Three strictly correlated electrons in a nanocrystal of 11 cubes

In continuous space, the density ρ is constant on unit cubes, listed with their lowest corners: A (1,0,0) 0.1, B (1,1,0) 0.2, C (2,1,0) 0.2, D (1,2,0) 0.3, E (0,0,1) 0.1, F (1,0,1) 0.2, G (0,1,1) 0.2, H (1,1,1) 0.3, J (2,1,1) 0.2, K (1,2,1) 0.9, L (2,2,1) 0.3. Pairs at distance d repel with w = 1/d. V is the least mean repulsion of any plan, a joint distribution of the 3 positions with density ρ.

Bounds on V are rounded outwards (lower ones down, upper ones up). Gaps come from the printed numbers.

With ∫rρ = (4.9, 5.6, 3.7) and ∫r²ρ = 26.80, the mean d² of a pair is at most (26.80 − 69.06/3) = 3.78, which would need a fixed centre of mass. As w is falling and convex in d², V ≥ 1.543.

A plan on cell centres becomes a continuous one, with the same distances, when all particles slide together across their cells. This one gives V ≤ 2.028:
probability | cells | d² | repulsion, rounded
0.1 | AHK | 2, 5, 1 | 0.7071 + 0.4472 + 1.0000 = 2.1543
0.2 | BKL | 2, 3, 1 | 0.7071 + 0.5774 + 1.0000 = 2.2845
0.1 | CGK | 5, 3, 2 | 0.4472 + 0.5774 + 0.7071 = 1.7317
0.1 | CHK | 2, 3, 1 | 0.7071 + 0.5774 + 1.0000 = 2.2845
0.2 | DFK | 5, 1, 4 | 0.4472 + 1.0000 + 0.5000 = 1.9472
0.1 | DHL | 2, 2, 2 | 0.7071 + 0.7071 + 0.7071 = 2.1213
0.1 | EJK | 5, 5, 2 | 0.4472 + 0.4472 + 0.7071 = 1.6015
0.1 | GJK | 4, 2, 2 | 0.5000 + 0.7071 + 0.7071 = 1.9142

For a lower bound, take any plan and round each coordinate up or down at random, independently and without bias, to a mesh of spacing h. That adds a variance of h²/6 on average, so if w″ ≤ κ the repulsion rises by at most κh²/6 for each pair and axis, or 3κh²/2 in all. Lowering 1/d to (3c² − d²)/(2c³) for d < c makes κ = 2/c³. Whatever the plan, each cell's weight goes equally to its corners, giving node occupations m. So for any potential u on the nodes, the rounded plan costs at least the mesh bound, Σmu + min(repulsion − Σu), minimized over all their configurations. For h = 1 and c = 2.2, with an optimal u rounded:
y = 0, z = 0, x = 1, 2: m = 0.0125, 0.0125; u = 0.101, 0.101
y = 1, z = 0, x = 1, 2, 3: m = 0.0375, 0.0625, 0.025; u = 0.283, 0.307, 0.174
y = 2, z = 0, x = 1, 2, 3: m = 0.0625, 0.0875, 0.025; u = 0.378, 0.394, 0.238
y = 3, z = 0, x = 1, 2: m = 0.0375, 0.0375; u = 0.267, 0.291
y = 0, z = 1, x = 0, 1, 2: m = 0.0125, 0.05, 0.0375; u = 0.04, 0.191, 0.193
y = 1, z = 1, x = 0, 1, 2, 3: m = 0.0375, 0.1375, 0.15, 0.05; u = 0.228, 0.443, 0.476, 0.292
y = 2, z = 1, x = 0, 1, 2, 3: m = 0.025, 0.2375, 0.3, 0.0875; u = 0.295, 0.568, 0.601, 0.351
y = 3, z = 1, x = 1, 2, 3: m = 0.15, 0.1875, 0.0375; u = 0.428, 0.46, 0.276
y = 0, z = 2, x = 0, 1, 2: m = 0.0125, 0.0375, 0.025; u = 0, 0.137, 0.137
y = 1, z = 2, x = 0, 1, 2, 3: m = 0.0375, 0.1, 0.0875, 0.025; u = 0.15, 0.376, 0.401, 0.214
y = 2, z = 2, x = 0, 1, 2, 3: m = 0.025, 0.175, 0.2125, 0.0625; u = 0.228, 0.482, 0.515, 0.292
y = 3, z = 2, x = 1, 2, 3: m = 0.1125, 0.15, 0.0375; u = 0.361, 0.385, 0.213
Rounded down, Σmu is 1.2248 and the minimum is 0.1460, with particles at (2, 1, 1), (2, 2, 1) and (1, 3, 2).

Finer meshes, with upper bounds from sliding plans across cells of side h (the best of which stands for V in gap/V), give
h | nodes | c | mesh bound | 3κh²/2, rounded up | V ≥ | V ≤ | gap/V | time
1 | 38 | 2.2 | 1.370 | 0.282 | 1.088 | 2.028 | 55% | 0.04 s
1/2 | 177 | 1.8 | 1.566 | 0.129 | 1.437 | 1.758 | 19% | 0.8 s
1/3 | 484 | 1.7 | 1.612 | 0.068 | 1.544 | 1.718 | 10% | 11 s

Averages over the finest plan (uncertified):
one electron in | the others' centre | nearest neighbour
A, around (1.5, 0.5, 0.5) | (1.7, 2.4, 1.4) | 2.0
B, around (1.5, 1.5, 0.5) | (1.8, 2.2, 1.6) | 1.6
C, around (2.5, 1.5, 0.5) | (1.3, 2.1, 1.5) | 1.7
D, around (1.5, 2.5, 0.5) | (1.7, 1.5, 1.6) | 1.5
E, around (0.5, 0.5, 1.5) | (1.8, 2.3, 1.3) | 2.0
F, around (1.5, 0.5, 1.5) | (1.7, 2.4, 1.2) | 1.8
G, around (0.5, 1.5, 1.5) | (2.1, 2.0, 1.2) | 1.7
H, around (1.5, 1.5, 1.5) | (1.7, 2.2, 1.0) | 1.4
J, around (2.5, 1.5, 1.5) | (1.2, 2.1, 1.2) | 1.6
K, around (1.5, 2.5, 1.5) | (1.7, 1.6, 1.1) | 1.5
L, around (2.5, 2.5, 1.5) | (1.3, 1.6, 1.2) | 1.5